Where are the electrons of Er³¹⁺?

Er³¹⁺ (rubidium-like erbium) has 37 electrons and a fixed nucleus, with H = Σᵢ(−½∇ᵢ² − 68/rᵢ) + W (continuum, nonrelativistic, atomic units), where W sums 1/rᵢⱼ over 666 pairs. Let n count the electrons within R of the nucleus. Bound ⟨n⟩ in an exact ground state, of energy E, for R = 0.03, 0.11, 0.35 and 0.68 bohr.

Bounds are rounded outwards (lower ones down, upper ones up). The gap and percentages come from the printed numbers.

The Hartree–Fock determinant [Kr] 4d ²D gives E ≤ −11995. So for any number t, a lower bound L on H + tn gives, in the ground state, t⟨n⟩ ≥ L − E ≥ L + 11995. Smearing the 37 electrons to Gaussians of width s lowers their repulsion, and their difference from a screening charge (charges q shaped like exp(−r²/a²)) has a positive Coulomb energy. Dropping that square gives Onsager's inequality W ≥ Σᵢu(rᵢ) − D, with u(r) = maxₛ[Σq erf(r/√(a² + s²))/r − 1/(√(2π)s)] and D = ΣΣqq′/√(π(a² + a′²)). That leaves independent electrons, whose lowest levels we add up. At t = 0, (q, a) = (1.7, 0.021), (5.6, 0.061), (16.6, 0.16), (13, 0.4) gives D ≤ 2922.54 (the unrounded sum of self-energies near 54.9, 205, 687, 169 and cross terms near 167, 197, 62.3, 613, 203, 565). At a few radii, with one term for each Gaussian and the smeared electron's self-energy last, adding the terms as rounded:

r | best s | u(r) | screened charge 68 − ru
0.01 | 0.015 | 71 + 100 + 116 + 37 − 27 = 297 | 65.0
0.02 | 0.017 | 60 + 97 + 116 + 37 − 23 = 287 | 62.3
0.05 | 0.026 | 32.8 + 79.9 + 112.0 + 36.4 − 15.3 = 245.8 | 55.7
0.1 | 0.041 | 17.0 + 53.0 + 100.9 + 35.7 − 9.7 = 196.9 | 48.3
0.2 | 0.069 | 8.5 + 27.9 + 74.3 + 33.4 − 5.8 = 138.3 | 40.3
0.5 | 0.18 | 3.40 + 11.20 + 33.09 + 23.22 − 2.22 = 68.69 | 33.7
1 | 0.42 | 1.70 + 5.60 + 16.57 + 12.81 − 0.95 = 35.73 | 32.3

Lower bounds on the filled levels of −½∇² − 68/r + u are 1s² −2030.22, 2s² −369.35, 2p⁶ −356.13, 3s² −117.09, 3p⁶ −110.96, 3d¹⁰ −99.34, 4s² −52.46, 4p⁶ −49.82, 4d −45.03, so E ≥ −9278.13 − 2922.54 ≥ −12201. That gap, 206 or 1.7% of the upper bound's size, gets divided by t, so t can't be small, while a large t distorts the atom.

The term tn is a barrier of radius R for t > 0, which bounds the count from below, and a well for t < 0, which bounds it from above. The screening is refitted each time. The table has the best t tried from a round series, and, if that gives information, a smaller and a larger one.

R | t | L | count
0.03 | 500 | −11244 | ≥ 1.5
0.03 | 1000 | −10391 | ≥ 1.6
0.03 | 2000 | −9076 | ≥ 1.4
0.03 | −500 | −13272 | ≤ 2.6
0.03 | −1000 | −14484 | ≤ 2.5
0.03 | −2000 | −17526 | ≤ 2.8
0.11 | 100 | −11214 | ≥ 7.8
0.11 | 200 | −10326 | ≥ 8.3
0.11 | 500 | −8574 | ≥ 6.8
0.11 | −70 | −12958 | ≤ 13.8
0.11 | −150 | −13907 | ≤ 12.8
0.11 | −300 | −15996 | ≤ 13.4
0.35 | 30 | −11367 | ≥ 20.9
0.35 | 70 | −10343 | ≥ 23.6
0.35 | 150 | −9054 | ≥ 19.6
0.35 | −20 | −12777 | ≤ 39.1 (no information)
0.35 | −50 | −13713 | ≤ 34.4
0.35 | −100 | −15463 | ≤ 34.7
0.68 | 30 | −11172 | ≥ 27.4
0.68 | 70 | −10012 | ≥ 28.3
0.68 | 150 | −8328 | ≥ 24.4
0.68 | −700 | −38060 | ≤ 37.3 (no information)

For the barrier of height 1000 and radius 0.03, (q, a) = (1.4, 0.024), (6.1, 0.067), (17.1, 0.17), (12.4, 0.42) gives D ≤ 2798.58 and, per electron, the lower bounds 1s² −1350.69, 2p⁶ −329.40, 2s² −316.47, 3s² −106.20, 3p⁶ −104.70, 3d¹⁰ −101.02, 4s² −49.04, 4p⁶ −47.78, 4d −45.43, so H + tn ≥ −7591.71 − 2798.58 ≥ −10391. Hence ⟨n⟩ ≥ (−10391 + 11995)/1000 ≥ 1.6.

For the well of depth 1000 and radius 0.03, (q, a) = (2, 0.02), (5.7, 0.053), (16.7, 0.16), (12.5, 0.38) gives D ≤ 3136.81 and, per electron, the lower bounds 1s² −2815.26, 2p⁶ −416.25, 2s² −400.58, 3p⁶ −122.92, 3s² −122.39, 3d¹⁰ −96.32, 4s² −53.94, 4p⁶ −53.27, 4d −44.05, so H + tn ≥ −11346.23 − 3136.81 ≥ −14484. Hence ⟨n⟩ ≤ (−14484 + 11995)/(−1000) ≤ 2.5.

Taking the best rows, and that the count lies between 0 and 37:

R | subshells with ⟨r⟩ < R | determinant's count | certified count | enclosed charge 68 − ⟨n⟩
0.03 | 1s | 2.0 | 1.6 to 2.5 | 65.5 to 66.4
0.11 | 1s 2s 2p | 10.3 | 8.3 to 12.8 | 55.2 to 59.7
0.35 | 1s 2s 2p 3s 3p 3d | 28.2 | 23.6 to 34.4 | 33.6 to 44.4
0.68 | 1s 2s 2p 3s 3p 3d 4s 4p 4d | 36.0 | 28.3 to 37.0 | 31.0 to 39.7

The intervals span 45%, 44%, 38% and 24% of the determinant's counts. On average at most 8.7 electrons lie beyond 0.68 bohr.